The transverse-field Ising model on an offset stack of two triangles, at Γ = 4

With Pauli matrices on 6 sites, H = C − Γ Σ Xᵢ and C = Σ J ZᵢZⱼ over 9 bonds:
J = 2 on 3–4
J = −1 on 1–2, 1–3, 2–3, 2–4, 3–5, 4–5, 4–6, 5–6
Bound the lowest energy E₀.

Bounds are rounded outwards (lower ones down, upper ones up), and the values g(b) are rounded down before they are summed. Errors come from the printed bounds.

C is least, −6, in 4 configurations, such as all up, which frustrates 3–4. So −6 − 6×4 = −30 ≤ E₀ ≤ −24, the energy with every X = 1. Give each site half of its bonds' energy, of size at most ½Σ|J|. Xᵢ anticommutes with that, so E₀ ≥ −2×√(4² + 1²) − 2×√(4² + 1.5²) − 2×√(4² + 2.5²) ≥ −26.225.

No off-diagonal element is positive, so E₀ ≥ min Hψ/ψ over configurations, for any ψ > 0 (Barta). Take ψ = r^(C/2) with r = 0.892. If flipping site i raises C by 2bᵢ, then Hψ/ψ = Σ g(bᵢ) with g(b) = −b/2 − 4×0.892ᵇ, which is at least −4.759 at b = 5, −4.339 at 3, −4.183 at 2, −4.068 at 1, −4 at 0, −3.985 at −1, −4.028 at −2, −4.136 at −3, −4.584 at −5. The worst configuration at each value of C:
C | configurations | down spins of the worst | Hψ/ψ
−6 | 4 | {} | 2g(3) + 2g(2) + 2g(1) ≥ −25.18
−4 | 8 | {3} | g(5) + g(2) + 2g(1) + g(0) + g(−1) ≥ −25.063
−2 | 16 | {1} | g(3) + g(2) + 2g(1) + g(−1) + g(−2) ≥ −24.671
0 | 16 | {2} | g(3) + g(2) + g(0) + 2g(−1) + g(−3) ≥ −24.628
2 | 4 | {1,4,5} | 2g(1) + 2g(−1) + 2g(−2) ≥ −24.162
4 | 8 | {2,3,4} | g(1) + g(0) + g(−1) + g(−2) + 2g(−3) ≥ −24.353
6 | 8 | {3,4} | 2g(0) + 2g(−1) + 2g(−5) ≥ −25.138
So Barta's bound is E₀ ≥ −25.18.

The eigenvector certifies −24.70316 ≤ E₀ ≤ −24.70315. It has mean X ≈ 0.97, and weight ≈ 0.12 on the 4 minima of C. Optimized Barta and Rayleigh bounds, with sizes counted after symmetry, and errors from that upper end relative to the 0.70315 that it gains below −24:
  log ψ ∝ C (1 parameter): −25.166 (66%) and −24.6987 (0.63%)
  a weight per bond (5 parameters): −24.891 (27%) and −24.7015 (0.23%)
  + ZᵢZⱼ at distance 2 (8 parameters): −24.736 (4.7%) and −24.70312 (<0.01%)
  + all ZᵢZⱼ (9 parameters): −24.734 (4.4%) and −24.70312 (<0.01%)
  + any function of each bᵢ (13 parameters): −24.70405 (0.13%) and −24.70315 (<0.01%)
Minimizing ⟨H⟩ subject only to ⟨O†O⟩ ≥ 0 needs no enumeration. It gives −24.718 (2.1%; 30 moments) with O spanned by 1 and single Paulis, −24.718 (2.1%; 56 moments) with bond ZZ too and −24.70317 (<0.01%; 250 moments) with all bond strings.

The two simple lower bounds at other fields, each retuned, with wC shared out among the sites and the rest bounded by C's minimum:
Γ | w | anticommutation ≥ | r | Barta ≥ | E₀ ≤
0.25 | 0.1 | −7.23 | 0.54 | −6.50 | −6.13
1 | 0.4 | −10.92 | 0.719 | −9.22 | −8.32
3 | 1 | −20.85 | 0.863 | −19.51 | −18.91
10 | 1 | −60.94 | 0.9526 | −60.50 | −60.29